A nuclear rotor with a frozen quasiparticle at spin 21/2: bounds from sums of squares

A rigid core with rotational constants a_k = 6, 2, 1 carries a fixed angular momentum j = (0, 0, 9/2). Its energy is Σ a_k (S_k − j_k)², less the constant 20.25. On the 22 states of S = 21/2, with [S_x, S_y] = iS_z,
H = 6 S_x² + 2 S_y² + S_z² − 9 S_z.
Bound the lowest eigenvalue E.

Bounds are rounded outwards (lower ones down, upper ones up). Gaps and percentages come from the printed numbers, unless stated otherwise.

A coherent state along the unit vector n has ⟨S_x²⟩ = 105 n_x² + 5.25, so ⟨H⟩ = 630 n_x² + 210 n_y² + 105 n_z² − 94.5 n_z + 47.25. At n = (0, 0, 1), E ≤ 57.75. At the unrounded minimum the curvatures of ⟨H⟩/S are 29.00 and 109.0, so harmonic fluctuations would lower its 57.750 by (√109.0 − √29.00)²/4, to 51.361 (uncertified). With m the projection on the unrounded best n, the states m = 19/2 and 17/2 lie 69.0 and 132 above m = 21/2, and |⟨21/2|H|17/2⟩| ≈ 29.0. Mixing m ≥ 17/2 gives E ≤ 51.667, m ≥ 13/2 gives E ≤ 50.879, m ≥ 5/2 gives E ≤ 50.769 and m ≥ −11/2 gives E ≤ 50.768.

Berezin–Lieb. H is an integral over coherent-state projectors, which resolve the identity, of a function found by S_x → 11.5 n_x and S_x² → 11.5·12 n_x² − 5.75. So E is at least that function's minimum on the sphere. The function is 828 n_x² + 276 n_y² + 138 n_z² − 103.5 n_z − 51.75. Adding −85.56 (n² − 1) and completing squares, E ≥ −51.75 + 85.56 − 51.75²/52.44 ≥ −17.26.

Real squares. Adding −0.6 times the Casimir S_x² + S_y² + S_z² = 120.75 gives H − 72.45 = 5.4 S_x² + 1.4 S_y² + 0.4 S_z² − 9 S_z. Completing each square, E ≥ 72.45 − 4.5²/0.4 ≥ 21.82. Equality would need the sharp values S_x = 0, S_y = 0 and S_z = 11.25, against ΔS_x ΔS_y ≥ |⟨S_z⟩|/2 = 5.625.

Complex squares are positive too, and bring in the commutators:
A = 5.306 S_x + 2.632 iS_y, A†A = 28.153636 S_x² + 6.927424 S_y² − 13.965392 S_z,
B = 0.306 S_z − 3.184, B†B = 0.093636 S_z² − 1.948608 S_z + 10.137856.
With −0.694 times the Casimir,
H − 83.8005 = 5.306 S_x² + 1.306 S_y² + 0.306 S_z² − 9 S_z = A†A/5.306 + B†B/0.306 + r S_y² − 3.184²/0.306,
where r = 1.306 − 2.632²/5.306 ≈ 0.00042 > 0. So E ≥ 83.8005 − 3.184²/0.306 ≥ 50.670.

Diagonalization gives E ≤ 50.76708, which is about 6.98 below the best coherent state's 57.750. Gaps are shares of that 6.98. The ground state's unrounded moments give ⟨A†A/5.306⟩ ≈ 0.0022, ⟨B†B/0.306⟩ ≈ 0.090 and ⟨r S_y²⟩ ≈ 0.0043. The harmonic estimate is too high by 8.5%. The best sums of squares of polynomials of degree d in the spin give these bounds, beside the (uncertified) moments of their dual solutions. Each row has its own certificate, which isn't printed, so d = 1 can beat the rounded squares above.
d | operators | E ≥ | gap | ⟨S_x²⟩ | ⟨S_y²⟩ | ⟨S_z²⟩ | ⟨S_z⟩ | time
1 | 4 | 50.67482 | 1.3% | 2.58 | 10.46 | 107.72 | 10.38 | 20 ms
2 | 9 | 50.76691 | 0.0024% | 2.60 | 10.33 | 107.82 | 10.37 | 60 ms
exact | – | 50.76707 | – | 2.60 | 10.33 | 107.82 | 10.37 | –

For other spins, with the linear terms multiplied by S/10.5, the energy, that scale and each method's gap are below. The row S = 21/2 uses the figures above, and the others unrounded ones.
S | E ≤ | scale | Berezin–Lieb | real squares | d = 1 | d = 2
5/2 | 8.99 | 1.91 | 957% | 345% | 12% | 1.6%
5 | 20.11 | 3.47 | 976% | 392% | 2.0% | 0.037%
21/2 | 50.77 | 6.98 | 975% | 415% | 1.3% | 0.0024%
21 | 133.27 | 13.7 | 970% | 424% | 0.74% | ≤0.01%
42 | 392.76 | 27.2 | 968% | 428% | 0.39% | ≤0.01%